Boundary terms in a cluster bound for the Hubbard model on the square lattice with diagonal bonds at n = 5/8

Spin-½ electrons move on an infinite two-dimensional lattice. The bond vectors, in the lattice basis, are of two types:
  α (sides): (1,0), (0,1), with t = 1
  β (diagonals): (1,1), (1,−1), with t = −0.5
Each site has eight bonds.

  H = −Σ_bonds t T_ij + Σ_sites U d_i,

with T_ij = Σ_σ (c†_iσ c_jσ + h.c.), n_i = n_i↑ + n_i↓ and d_i = n_i↑ n_i↓. Here U = 8. There are n = 5/8 electrons per site, and e is the ground-state energy per site.

Take the cluster 00 01 02 10 11 12, with sites numbered 1 to 6 in that order. Sites are named by position, so 10 is the site at (1,0). Which equalities between the means of equivalent operators raise its lower bound on e most, starting from equal weights?

Bounds are rounded outwards (lower ones down, upper ones up). Gaps and percentages come from the printed numbers.

Averaging a ground state over the lattice's symmetries keeps its energy and gives equivalent terms equal means. So if a cluster operator h has the same total coefficient, for each type of term, as one cell of H − μ Σ n_i, then e − 0.625μ = ⟨h⟩, which is at least the lowest level λ of h over all sectors of particle number and Sᶻ. Each bound has its own best μ, and a cluster's means refer to a mixture of the lowest states of h with the right density. The cluster has the bonds α 12 14 23 25 36 45 56, β 15 24 26 35. Equal weights give
  h = −(2/7)(T_12 + T_14 + T_23 + T_25 + T_36 + T_45 + T_56) + 0.25(T_15 + T_24 + T_26 + T_35) + (4/3)(d_1 + d_2 + d_3 + d_4 + d_5 + d_6) − μ[(1/6)(n_1 + n_2 + n_3 + n_4 + n_5 + n_6)],
and e ≥ −1.2723 at μ ≈ −1.36. The largest sector has 400 states. Some of the means that should agree are (uncertified)
  T_12 0.391, T_14 0.608, T_25 0.360;
  n_1 0.578, n_2 0.720.

Upper bounds come from trial states. Uncorrelated sites, filled at random so as to minimize just the on-site terms, have energy 0. A Hartree–Fock state (local spins up to 0.31, a net spin of 0.31 per site) gives e ≤ −0.9276. Separate strips holding 3/4 of the bonds, in matrix-product states of bond dimension 50, give e ≤ −0.8406. A gap is the distance from a lower bound to −0.9276, relative to the energy 0.9276 gained over the uncorrelated sites.

If operators F and G are equivalent in the lattice, a multiple of F − G may be added to h, and the best one forces ⟨F⟩ = ⟨G⟩. Below, operators are averaged over the permutations generated by (1 3)(4 6) and (1 4)(2 5)(3 6). We write S_i for the spin at i, X_ij = Σ_σ (c†_iσ c_jσ + h.c.) n_i,−σ, S_ij = ½ c†_i σ c_j + h.c. (σ being the Pauli matrices) and R_kij = c†_k↑ c†_k↓ (c_i↓ c_j↑ + c_j↓ c_i↑) + h.c. For the five types of operator whose means disagree most, among simple ones on up to three orbitals, imposing just the most violated relation gives
  T_14 − T_25, with mean 0.248: e ≥ −1.2494;
  n_2 n_5 − n_1 n_4, with mean 0.245: e ≥ −1.2580;
  n_2 T_14 − n_1 T_25, with mean 0.218: e ≥ −1.2373;
  n_2 − n_1, with mean 0.142: e ≥ −1.2651;
  n_1 n_2 n_5 − n_1 n_2 n_4, with mean 0.110: e ≥ −1.2417.
Each step below makes such trials and keeps the best, reoptimizing all coefficients. An arrow is a translation, and ~ another symmetry.
step | F | G | their sites | ⟨F⟩, ⟨G⟩ before | both after | lower bound | its rise as a share of the starting gap
1 | n_2 T_14 | n_1 T_25 | 01 00 10 ~ 00 01 11 | 0.533, 0.315 | 0.393 | −1.2373 | 10%
2 | S_2·S_14 | S_1·S_45 | 01 00 10 ~ 00 10 11 | 0.126, 0.054 | 0.080 | −1.2242 | 3.8%
3 | n_1 n_2 | n_1 n_4 | 00 01 ~ 00 10 | 0.361, 0.288 | 0.329 | −1.2108 | 3.9%
4 | S_1·S_4 | S_1·S_2 | 00 10 ~ 00 01 | 0.072, 0.049 | 0.068 | −1.2060 | 1.4%
5 | n_1 n_4 | n_2 n_5 | 00 10 → 01 11 | 0.330, 0.277 | 0.329 | −1.2000 | 1.7%
6 | X_21 | X_25 | 01 00 ~ 01 11 | 0.036, −0.006 | 0.008 | −1.1935 | 1.9%
7 | T_25 | T_12 | 01 11 ~ 00 01 | 0.525, 0.461 | 0.494 | −1.1909 | 0.8%
8 | X_21 | X_14 | 01 00 ~ 00 10 | 0.019, 0.002 | 0.009 | −1.1885 | 0.7%
9 | S_2·S_5 | S_1·S_2 | 01 11 ~ 00 01 | 0.066, 0.045 | 0.048 | −1.1853 | 0.9%
10 | n_1 T_25 | n_1 T_45 | 00 01 11 ~ 00 10 11 | 0.358, 0.347 | 0.356 | −1.1841 | 0.3%
11 | n_2 S_1·S_5 | n_1 S_2·S_4 | 01 00 11 ~ 00 01 10 | 0.024, 0.019 | 0.019 | −1.1828 | 0.4%
12 | R_145 | R_245 | 00 10 11 ~ 01 10 11 | −0.003, −0.012 | −0.006 | −1.1812 | 0.5%

At step 3 the largest mismatch, 0.213 between T_25 and T_12, would have gained 0.0059, against 0.0134 for the one kept. Steps 1, 2, 3, 4, 5, 6, 8, 9, 10, 11 and 12 bring in operators that h did not contain. Rounded to three decimals, the final certificate, at μ = −0.287, adds to h
  0.568(n_2 T_14 − n_1 T_25) + 0.485(S_2·S_14 − S_1·S_45) + 0.266(n_1 n_2 − n_1 n_4) + 0.09(S_1·S_4 − S_1·S_2) + 0.259(n_1 n_4 − n_2 n_5) + 0.111(X_21 − X_25) + 0.078(T_25 − T_12) + 0.511(X_21 − X_14) + 0.32(S_2·S_5 − S_1·S_2) + 0.198(n_1 T_25 − n_1 T_45) + 0.563(n_2 S_1·S_5 − n_1 S_2·S_4) + 0.336(R_145 − R_245).
With 0, 1, 2, … electrons the lowest levels are about 0.00, −0.49, −1.002, −1.002, −1.002, −1.002, −1.002, −0.16, 0.75, 2.05, 3.51, 5.95, 8.57. The proved minimum gives e ≥ −1.0023 − 0.287 × 0.625 ≥ −1.1817. A separate certificate, not shown, has less rounded coefficients, and its own minimum over all particle numbers gives −1.1812.

Optimizing the weights of H's terms imposes 4 relations and gives −1.2191. Whole families, with P_ij = c†_i↑ c†_i↓ c_j↓ c_j↑ + h.c. and Y_ij = Σ_σ (c†_iσ c_jσ + h.c.)(n_i,−σ − n_j,−σ)², add to that:
family | more relations | lower bound | share of that gap closed
+ X_ij | 4 | −1.1962 | 7.9%
+ Y_ij | 2 | −1.1969 | 7.6%
+ n_i n_j | 2 | −1.2101 | 3.1%
+ S_k·S_ij | 4 | −1.2110 | 2.8%
+ P_ij | 2 | −1.2114 | 2.6%
+ n_k S_i·S_j | 4 | −1.2120 | 2.4%
+ d_k T_ij | 4 | −1.2141 | 1.7%
+ R_kij | 4 | −1.2148 | 1.5%
+ n_i d_j | 4 | −1.2150 | 1.4%
+ n_k T_ij | 4 | −1.2161 | 1.0%
+ n_k n_i n_j | 1 | −1.2181 | 0.3%
+ S_i·S_j | 2 | −1.2186 | 0.2%
+ the families on up to two orbitals together | 18 | −1.1886 | 10%
+ the families on up to three orbitals together | 43 | −1.1742 | 15%
The first eight families' largest mismatches at the optimized weights are X_12 0.023 against X_14 −0.012; Y_12 0.044 against Y_14 −0.020; n_1 n_2 0.349 against n_1 n_4 0.306; S_2·S_14 0.115 against S_2·S_45 0.057; P_12 0.004 against P_25 −0.001; n_1 S_2·S_5 0.029 against n_1 S_4·S_5 0.023; d_1 T_45 0.001 against d_2 T_14 −0.0004; R_145 −0.0003 against R_125 −0.014.
The families d_i d_j and d_k S_i·S_j, with six relations in all, gain next to nothing alone and have no row. The last row took 2 s from a warm start, and the twelve chosen relations reach 93% of its gain over their starting point.

The gap 0.2466 of the best bound splits among the terms of H by the difference of their uncertified means:
term | coefficient per site | mean in the bound | in the best trial state | part of the gap
d_i | 8 | 0.00346 | 0.00000 | −0.0277
T_ij on α bonds | −2 | 0.50051 | 0.38450 | 0.2320
T_ij on β bonds | 1 | −0.20078 | −0.15863 | 0.0422
These approximate parts add up to 0.2465.

Result: −1.1742 ≤ e ≤ −0.9276, a gap of 27%. The lower bound comes from adding the families on up to three orbitals together, by a separate certificate that is not shown.